The mean repulsion in the lowest [3,1]S level of four electrons on a many-valley donor of charge 4, from bounds on energies

In an isotropic effective-mass model, four electrons with spin and valley labels are bound to a fixed charge Z = 4. In the continuum and in effective hartree, H = Σᵢ(pᵢ²/2 − 4/rᵢ) + Σᵢ<ⱼ 1/rᵢⱼ. The sector [3,1]S has an orbital function of Young symmetry [3,1] (three electrons can share an orbital, but not four), L = 0 and even parity, with multiplets at E₁ ≤ E₂ ≤ …. Enclose the mean of A = Σᵢ<ⱼ 1/rᵢⱼ in the exact state at E₁.

Bounds are rounded outwards (lower ones down, upper ones up), with the last percentage rounded down. Widths and that percentage come from the printed numbers.

Let E(s) be the lowest [3,1]S level of H + sA. Using the exact state as a trial function for it gives E(s) ≤ E₁ + s⟨A⟩. So an upper bound on E₁ and a lower bound on E(s) confine ⟨A⟩, from below if s > 0 and from above if s < 0. With 320 Gaussians exp(−Σ aᵢⱼ rᵢ·rⱼ), projected on [3,1]S, E₁ ≤ −17.51641. That state has ⟨A⟩ = 6.9545, which isn't a bound. A separate calculation gives E₁ ≥ −17.518 and E₂ ≥ −17.438.

The free step is s = −1, where the sector begins with 1s³2s at −26. It gives ⟨A⟩ ≤ 8.484. For comparison, unscreened orbitals (1s³2s) have, in Slater integrals, 3F⁰(1s,1s) + 3F⁰(1s,2s) − G⁰(1s,2s) = (15/8 + 17/27 − 16/729)Z ≈ 2.4827Z = 9.931.

Smaller steps need Temple's inequality, and so a lower bound ρ on the second level of H + sA. For s > 0, A ≥ 0 lets ρ stay at −17.438. For s < 0, H + sA = (1 − |s|)H + |s|(H − A), so ρ = −17.438(1 − |s|) − 26|s| will do. We reoptimize the Gaussians for each s, and use the form of the inequality that weights the residual by inverse kinetic energy, in ball arithmetic. The sixth column is the width of E(s)'s enclosure divided by the size of s.
s | ρ | E(s) ≤ | E(s) ≥ | ⟨A⟩ | width per step | seconds
−0.005 | −17.481 | −17.55123 | −17.55348 | ≤ 7.414 | 0.45 | 150
−0.002 | −17.456 | −17.53033 | −17.53245 | ≤ 8.02 | 1.1 | 150
−0.0005 | −17.443 | −17.51989 | −17.52195 | ≤ 11.08 | 4.1 | 150
0.0005 | −17.438 | −17.51293 | −17.51504 | ≥ 2.74 | 4.2 | 140
0.002 | −17.438 | −17.50251 | −17.50497 | ≥ 5.72 | 1.2 | 150
0.005 | −17.438 | −17.48168 | −17.48533 | ≥ 6.216 | 0.73 | 150

The best steps are 0.005 and −0.005, so 6.216 ≤ ⟨A⟩ ≤ 7.414, a width of 17% of 6.9545. At s = 0 the same inequality gives E₁ ≥ −17.51847, a width of only 0.0021.

With −17.518 ≤ E₁ ≤ −17.51641, the virial theorem 2E₁ = ⟨A⟩ − 4⟨Σ1/rᵢ⟩ puts ⟨Σ1/rᵢ⟩ in [10.31, 10.62], against 13.00 without repulsion. By Jensen's inequality the mean distance between two electrons is at least 6/7.414 ≥ 0.809, and the trial state's is 2.13. The unscreened 9.931 is at least 33% too high.